A ground-state bootstrap for the bond-alternating XXZ chain

Each cell n ∈ ℤ has two spins ½, with Pauli matrices (Xₙ, Yₙ, Zₙ) and (X′ₙ, Y′ₙ, Z′ₙ), and

H = Σₙ [XₙX′ₙ + YₙY′ₙ + ZₙZ′ₙ + X′ₙXₙ₊₁ + Y′ₙYₙ₊₁ + 1.5 Z′ₙZₙ₊₁].

Without a trial state, bound ⟨YₙY′ₙ⟩ and the energy per cell, e, in every translation-invariant ground state.

Bounds are rounded outwards (lower ones down, upper ones up). Widths and percentages come from the printed bounds.

A ground state is stationary and no local operator A can lower its energy, so ⟨[H, A]⟩ = 0 and ⟨A†[H, A]⟩ ≥ 0. For example,

[H, Xₙ] = 2i(−Y′ₙ₋₁Zₙ + 1.5Z′ₙ₋₁Yₙ + YₙZ′ₙ − ZₙY′ₙ),
[H, Zₙ] = 2i(−X′ₙ₋₁Yₙ + Y′ₙ₋₁Xₙ + XₙY′ₙ − YₙX′ₙ),
[H, X′ₙ] = 2i(−YₙZ′ₙ + ZₙY′ₙ + 1.5Y′ₙZₙ₊₁ − Z′ₙYₙ₊₁),
[H, Z′ₙ] = 2i(−XₙY′ₙ + YₙX′ₙ + X′ₙYₙ₊₁ − Y′ₙXₙ₊₁).

A semidefinite program over locally translation-invariant density matrices on four spins (ordered 1, 1′, 2, …) gives only ⟨YₙY′ₙ⟩ ≤ 1. Each line adds one equation, or the real part of one inequality, rescaled and with its strings translated to the origin. It was picked for its gain and brevity, from up to 12 violated ones tried at that step. Its value at the previous optimum and the program's new bound follow.
- A = Y₂ + 2iZ′₁X₂: ⟨10X₁X′₁ + 16Y₁Y′₁ + 10Z₁Z′₁ + 10X′₁X₂ − 8Y′₁Y₂ + 15Z′₁Z₂ + 8Z′₁Z′₂⟩ ≤ −12 (was 16.00), and now ⟨YₙY′ₙ⟩ ≤ 0.441.
- A = X′₁X₂: ⟨Y₁Y′₁ + Z₁Z′₁⟩ ≤ 0 (was 1.04), and now ⟨YₙY′ₙ⟩ ≤ 0.309.
- A = X′₁ − iY′₁Z₂: ⟨2X₁X′₁ + 2Y₁Y′₁ + 2Z₁Z′₁ − 2X′₁X₂ + 2Y′₁Y₂ + 3Z′₁Z₂ + 2Z₁Z₂⟩ ≤ −3 (was −0.97), and now ⟨YₙY′ₙ⟩ ≤ 0.197.
- A = Z₂ + iX′₁Y₂: ⟨X₁X′₁ + Y₁Y′₁ + Z₁Z′₁ + X′₁X₂ + Y′₁Y₂ − Z′₁Z₂ + X′₁X′₂⟩ ≤ −1 (was −0.25), and now ⟨YₙY′ₙ⟩ ≤ 0.174.

Starting afresh from e ≤ 2.501:
- A = Y₂ + iZ′₁X₂: ⟨2X₁X′₁ + 2Y₁Y′₁ + 2Z₁Z′₁ + 2X′₁X₂ − 2Y′₁Y₂ + 3Z′₁Z₂ + 2Z′₁Z′₂⟩ ≤ −3 (was 7.00), and now e ≤ 0.737.
- A = Z′₁ − Z₂ + iY′₁X₂: ⟨3X₁X′₁ + 3Y₁Y′₁ + 2Z₁Z′₁ + 5X′₁X₂ + 5Y′₁Y₂ − 4Z′₁Z₂ + 2X₁X₂ + 2Y′₁Y′₂⟩ ≤ −4 (was 4.36), and still e ≤ 0.737.
- A = 3X₁X′₁ + Y₁Y′₁: ⟨2X′₁X₂ + 18Y′₁Y₂ + 30Z′₁Z₂ − 9Z₁Z₂ − 9Z′₁Z′₂⟩ ≤ 0 (was 44.73), and now e ≤ −0.484.
The short conditions tried left ⟨YₙY′ₙ⟩ ≥ −1 almost or wholly unchanged.

The state may be averaged over complex conjugation and over the Pauli strings that commute with H, which settles many equations. With the remaining ones that fit the window (for single strings A within it), and the inequalities of all A on k adjacent spins, the bounds are as follows. Widths are those of e, relative to the estimate |e| ≈ 3.9305 from the trial state below.

spins | k | equations | ⟨YₙY′ₙ⟩ | e | width / |e| | time
3 | 1 | 0 | −1 to 1 | −4.360 to 0.001 | 111% | 0.09 s
4 | 2 | 0 | −1 to 0.030 | −4.360 to −2.389 | 50% | 0.1 s
5 | 3 | 12 | −0.884 to −0.133 | −4.087 to −3.153 | 24% | 0.5 s
6 | 4 | 36 | −0.779 to −0.183 | −4.087 to −3.573 | 13% | 11 s

A matrix-product state of bond dimension 32 has ⟨YₙY′ₙ⟩ = −0.3326 and proves e ≤ −3.9305. On six spins:

conditions | ⟨YₙY′ₙ⟩
equations only | −0.900 to 0.931
equations, k = 1 | −0.900 to 0.703
equations, k = 2 | −0.882 to −0.089
equations, k = 3 | −0.849 to −0.140
equations, k = 4 | −0.779 to −0.183
e ≤ −3.9305 only | −0.784 to −0.148
equations, k = 4, e ≤ −3.9305 | −0.599 to −0.262

On six spins positivity alone gives e ≥ −4.087, and commutators add nothing to these digits. Without a trial state, the best bounds are −0.779 ≤ ⟨YₙY′ₙ⟩ ≤ −0.183 and −4.087 ≤ e ≤ −3.573. They come from the first table's row for six spins. The programs' certificates are not printed.